Weighted cluster bounds for the Hubbard model on the square bilayer at n = 1

Spin-½ electrons move on an infinite two-dimensional lattice with sites A and B in each cell. Each cell's bonds, with the far end's cell offset in brackets, are of two types:
  α: A–A(1,0), B–B(1,0), A–A(0,1), B–B(0,1), with t = 1
  β (between the layers): A–B, with t = 0.5
Each site has five bonds.

  H = −Σ_bonds t T_ij + Σ_sites (U/2) q_i²,

with T_ij = Σ_σ (c†_iσ c_jσ + h.c.) and q_i = n_i − 1. Here U = 4. There is n = 1 electron per site, and e is the ground-state energy per site. How well do clusters of 2 to 8 sites, and stars, bound e from below?

Bounds are rounded outwards (lower ones down, upper ones up), and levels are rounded down unless marked “about”. Gaps and percentages come from the printed numbers.

Single bonds. Sharing each site's terms equally among its bonds writes H as a sum of two-site operators h.
  α, 4 per cell: h = −T_12 + 0.4(q_1² + q_2²). Its covalent and even ionic singlets form [[0, −2], [−2, 0.8]]. With N = 0 to 4 electrons the lowest levels are 0.8, −0.6, 0.4 − 0.4√26 ≥ −1.6397, −0.6 and 0.8.
  β, 1 per cell: h = −0.5 T_12 + 0.4(q_1² + q_2²). Its covalent and even ionic singlets form [[0, −1], [−1, 0.8]]. The levels are 0.8, −0.1, 0.4 − 0.2√29 ≥ −0.6771, −0.1 and 0.8.
The minima add, so e ≥ [4 × (−1.6397) − 0.6771]/2 ≥ −3.6180.

Stars. Give each site its own terms and half of each of its bonds. Its neighbours then enter through a single orbital 2, with hopping ½√(Σt²).
  Σt² = 4 × 1² + 0.5², so h = −√1.0625 T_12 + 2 q_1², with lowest levels 2, 1 − 0.25√33 ≥ −0.4362, 1 − 0.5√21 ≥ −1.2913, 1 − 0.25√33 ≥ −0.4362 and 2 for N = 0 to 4.
So e ≥ 2 × (−1.2913)/2 = −1.2913.

Upper bounds come from trial states. Uncorrelated sites, filled at random so as to minimize just the on-site terms, have energy 0. A Hartree–Fock state in a doubled cell (local spins up to 0.34, hardly any net spin) gives e ≤ −0.8363. Separate strips holding 4/5 of the bonds, in matrix-product states of bond dimension 50, give e ≤ −0.6831. A gap is the distance from a lower bound to −0.8363, relative to the energy 0.8363 gained over the uncorrelated sites.

Anderson's clusters. Averaging a ground state over the lattice's symmetries keeps its energy and gives equivalent terms equal means. All sites are equivalent. So if a cluster operator h has the same total coefficient, for each type of term, as one cell of H, then 2e = ⟨h⟩, which is at least the lowest level λ of h over all sectors of particle number and Sᶻ. Particle–hole symmetry makes a chemical potential unnecessary. A cluster's means refer to the lowest state of h, or to a mixture if there are several. The table gives the lower bound on e when each total is shared equally, and when the shares are optimized. Sites are named by position, so B10 is site B of cell (1,0).
row | sites | shape | bonds | largest sector | equal weights | optimized | gap | seconds
(a) | A00 B00 A01 | path | 1α 1β | 9 | −3.4115 | −3.1521 | 277% | <0.1
(b) | A00 B00 A01 B01 | 4-ring | 2α 2β | 36 | −3.1236 | −3.1236 | 274% | <0.1
(c) | A00 B00 A01 A10 | star | 2α 1β | 36 | −2.3001 | −2.0414 | 144% | <0.1
(d) | A00 B00 A01 A10 A11 | 4-ring, one dangling site | 4α 1β | 100 | −1.6605 | −1.5776 | 89% | 0.1
(e) | A00 A01 B01 A02 A11 | star | 3α 1β | 100 | −1.8725 | −1.5659 | 87% | 0.1
(f) | A00 B00 A01 B01 A10 A11 | two 4-rings | 5α 2β | 400 | −1.7548 | −1.5210 | 82% | 0.4
(g) | A01 A10 A11 B11 A12 A21 | star | 4α 1β | 400 | −1.6377 | −1.2913 | 54% | 0.5
(h) | A00 B00 A01 B01 A10 B10 A11 | three 4-rings | 6α 3β | 1225 | −1.6855 | −1.4816 | 77% | 1
(i) | A01 A02 A10 A11 B11 A12 A21 | 4-ring, three dangling sites | 6α 1β | 1225 | −1.5957 | −1.2913 | 54% | 3
(j) | A00 B00 A01 B01 A10 B10 A11 B11 | six 4-rings | 8α 4β | 4900 | −1.4681 | −1.4681 | 76% | 1
(k) | A00 A01 A02 A10 A11 B11 A12 A21 | two 4-rings, two dangling sites | 8α 1β | 4900 | −1.5801 | −1.2860 | 54% | 12
With equal weights (f) and (h) each lose to some smaller cluster. Optimized, (g) with 6 sites beats every equal-weight row. At equal size, optimized (c) beats (b), (e) beats (d), (g) beats (f), (i) beats (h) and (k) beats (j) despite having fewer bonds.

Number the sites as listed, from 1. Row (a) has bonds α 13, β 12. Its optimized weights round to
  h = −4 T_13 − 0.5 T_12 + 2.55 q_1² + 1.45 q_3².
With 0, 1, 2, … electrons the lowest levels are about 4.00, −2.06, −6.304, −6.304, −6.304, −2.06, 4.00. The proved minimum gives e ≥ −6.3043/2 ≥ −3.1522. A separate certificate, not shown, has less rounded coefficients, and its own minimum over all particle numbers gives −3.1521.

Row (e) has bonds α 12 24 25, β 23. Its optimized weights round to
  h = −4(T_12 + T_24 + T_25)/3 − 0.5 T_23 + 4 q_2².
The levels are about 4.00, −1.10, −3.132, −3.132, −3.132, −3.132, −3.132, −3.132, −3.132, −1.10, 4.00. The proved minimum gives e ≥ −3.1317/2 ≥ −1.5659.

Row (f) has bonds α 13 15 24 36 56, β 12 34. Its optimized weights round to
  h = −1.21 T_13 − 1.89(T_15 + T_36)/2 − 0.04 T_24 − 0.86 T_56 − 0.5(T_12 + T_34)/2 + 2.6(q_1² + q_3²)/2 − 0.13(q_2² + q_4²)/2 + 1.53(q_5² + q_6²)/2.
The levels are about 4.00, 0.87, −1.76, −2.44, −3.023, −3.016, −3.043, −3.016, −3.023, −2.44, −1.76, 0.87, 4.00. The proved minimum gives e ≥ −3.0427/2 ≥ −1.5214. A separate certificate with less rounded coefficients gives −1.5210.

Row (g) has bonds α 13 23 35 36, β 34. In its certificate, h is the sum over rows of the coefficient times the average of the operators.
operators | equal share | mean at equal shares (uncertified) | optimized coefficient, rounded
q_i², total 4:
  q_1², q_2², q_5², q_6² | 2/3 | 0.17 | 0
  q_3² | 1/6 | 0.44 | 4
  q_4² | 1/6 | 0.04 | 0
The terms that leave no choice add −4(T_13 + T_23 + T_35 + T_36)/4 − 0.5 T_34.
The levels are about 4.00, −0.87, −2.583, −2.583, −2.583, −2.583, −2.583, −2.583, −2.583, −2.583, −2.583, −0.87, 4.00. The proved minimum gives e ≥ −2.5826/2 = −1.2913. Equal weights let ⟨q_3²⟩ exceed ⟨q_4²⟩ by 0.40, and the optimum brings both to about 0.28.

Reweighting (g) gains 0.3464, or 43% of its gap at equal weights.

The gap 0.4550 of (g) splits among the terms of H by the difference of their uncertified means:
term | coefficient per site | mean in the bound | in the best trial state | part of the gap
T_ij on α bonds | −2 | 0.8729 | 0.6506 | 0.445
T_ij on β bonds | −0.25 | 0.4364 | 0.3147 | 0.030
q_i² | 2 | 0.2818 | 0.2717 | −0.020

Result: −1.2860 ≤ e ≤ −0.8363, a gap of 54%. The lower bound comes from row (k), by a separate certificate that is not shown.